Intermediate Hamiltonians for the Haken exciton potential

In the continuum in three dimensions, H = −½∇² + V(r) in atomic units, with V(r) = −(1 + 2(e^(−2r) + e^(−4r)))/r. Bound the lowest level E with ℓ = 0 and with ℓ = 1, by splitting off a solvable Coulomb Hamiltonian H₀ and projecting the rest on N functions. Errors, in brackets, are relative to the binding energy.

Bounds are rounded outwards (lower ones down, upper ones up), and the Sturmians' κ and Z in the safe direction. Errors come from the printed numbers.

Write H = H₀ + W with W > 0. By Cauchy–Schwarz, W ≥ Σ|i⟩(B⁻¹)ᵢⱼ⟨j| for any N functions, where Bᵢⱼ = ⟨i|1/W|j⟩. Bazley takes H₀'s lowest eigenstates, so the levels are bounded below by those of an N×N matrix, but capped at the first level of H₀ that is left out. Ritz's upper bound uses ⟨i|W|j⟩ in place of B⁻¹. Integrals and eigenvalues are enclosed in interval arithmetic, and errors are measured from the middle of a validated node count's interval. The tables give that matrix's lowest eigenvalue, the cap, and the resulting bounds.

For ℓ = 0, −4.7578275 < E < −4.7578274, and the next level is between −0.26725 and −0.26724. The base potential −5/r leaves W = 2(2 − e^(−2r) − e^(−4r))/r. H₀'s levels begin −12.5, −25/8 and −25/18, and its first two reduced radial functions are r e^(−5r) and (1 − 5r/2)r e^(−5r/2). In the first, ⟨1/W⟩ ≈ 0.1318376, whose inverse 7.58509 replaces ⟨W⟩ = 7015/882 ≈ 7.95351. For N = 2, with normalized functions, B ≈ [[0.1318376, −0.02133781], [−0.02133781, 0.3194724]] and B⁻¹ ≈ [[7.66798, 0.512150], [0.512150, 3.16437]].
N | matrix's lowest | cap | lower | Ritz | lower, next level
1 | −4.915 | −25/8 | −4.92 (3.4%) | −4.54 (4.6%) | −3.13 (1070%)
2 | −4.885 | −25/18 | −4.89 (2.8%) | −4.678 (1.7%) | −1.39 (420%)
3 | −4.878 | −25/32 | −4.88 (2.6%) | −4.693 (1.4%) | −0.782 (193%)
4 | −4.875 | −0.5 | −4.88 (2.6%) | −4.698 (1.3%) | −0.500 (87%)
6 | −4.873 | −25/98 | −4.88 (2.6%) | −4.702 (1.2%) | −0.2718 (1.7%)

Bound Coulomb states are not complete, but the Sturmians Sₙ, which are r e^(−κr) times Laguerre polynomials orthonormal in the weight 1/r, are. With a base −Z/r, they make H₀ + ½κ² diagonal, with entries κ(n + 1) − Z for n = 0, 1, …. Projecting W on Sₙ/r then proves E ≥ −½κ² if that diagonal plus B⁻¹ is positive, and no omitted entry is negative. Any Z ≥ 5 keeps W positive, and Z is taken about as large as the omitted entries allow. The Ritz column uses its own κ, at which −½κ² is its result. For N = 1, κ = 3.159 and Z = 6.3 give the entries −3.141 and 0.018, and B⁻¹ ≈ 3.14132 lifts the first to 0.00032. For N = 2, κ = 3.093 and Z = 9.2 give the entries −6.107, −3.014 and 0.079. Then B ≈ [[0.1614553, 0.02038758], [0.02038758, 0.1502531]], and the sum [[0.194636, −0.855058], [−0.855058, 3.75746]] has determinant 0.00021.
N | κ | Z | lower | Sturmian Ritz | time
1 | 3.159 | 6.3 | −4.99 (4.9%) | −3.75 (21%) | 0.1 s
2 | 3.093 | 9.2 | −4.784 (0.55%) | −4.57 (3.9%) | 0.2 s
3 | 3.0859 | 12.3 | −4.7614 (0.075%) | −4.721 (0.77%) | 0.4 s
4 | 3.08503 | 15 | −4.75871 (0.019%) | −4.7499 (0.17%) | 0.5 s
6 | 3.084759 | 21 | −4.757870 (0.00089%) | −4.75737 (0.0096%) | 0.9 s
From below, two Sturmians beat the best result with six bound states.

For ℓ = 1, −0.136370 < E < −0.136369, and the next level is between −0.05921 and −0.05920. With the base −5/r, H₀'s levels begin −25/8, −25/18 and −25/32, and its first two reduced radial functions are r²e^(−5r/2) and (1 − 5r/6)r²e^(−5r/3). In the first, ⟨1/W⟩ ≈ 0.274518, whose inverse 3.64275 replaces ⟨W⟩ = 64761680/15752961 ≈ 4.11108. For N = 2, with normalized functions, B ≈ [[0.274518, −0.0810089], [−0.0810089, 0.631303]] and B⁻¹ ≈ [[3.78612, 0.485835], [0.485835, 1.64637]].
N | matrix's lowest | cap | lower | Ritz | lower, next level
1 | 0.5178 | −25/18 | −1.39 (919%) | 0.99 (826%) | −1.39 (2250%)
2 | −0.0668 | −25/32 | −0.782 (473%) | −0.037 (73%) | −0.782 (1220%)
3 | −0.13078 | −0.5 | −0.500 (267%) | −0.1270 (6.9%) | −0.500 (745%)
4 | −0.13637615 | −25/72 | −0.348 (155%) | −0.13596 (0.30%) | −0.348 (488%)
6 | −0.136522 | −25/128 | −0.196 (44%) | −0.13621 (0.12%) | −0.196 (231%)
The cap sets the lower bound on E at N = 1, 2, 3, 4 and 6.

With Sturmians, the entries are κ(n + 2) − Z. For N = 1, κ = 1.67 and Z = 5 give the entries −1.66 and 0.01, and B⁻¹ ≈ 3.53574 lifts the first to 1.9. For N = 2, κ = 1.25 and Z = 5 give the entries −2.5, −1.25 and 0. Then B ≈ [[0.268432, 0.0193004], [0.0193004, 0.275644]], and the sum [[1.24419, −0.262165], [−0.262165, 2.39622]] has determinant 2.9.
N | κ | Z | lower | Sturmian Ritz | time
1 | 1.67 | 5 | −1.40 (927%) | −0.1326 (2.8%) | 0.1 s
2 | 1.25 | 5 | −0.782 (473%) | −0.1335 (2.1%) | 0.3 s
3 | 1 | 5 | −0.500 (267%) | −0.1343 (1.5%) | 0.3 s
4 | 0.834 | 5 | −0.348 (155%) | −0.1348 (1.2%) | 0.6 s
6 | 0.625 | 5 | −0.196 (44%) | −0.13561 (0.56%) | 1.0 s
From below, these Sturmians don't beat the best result with six bound states.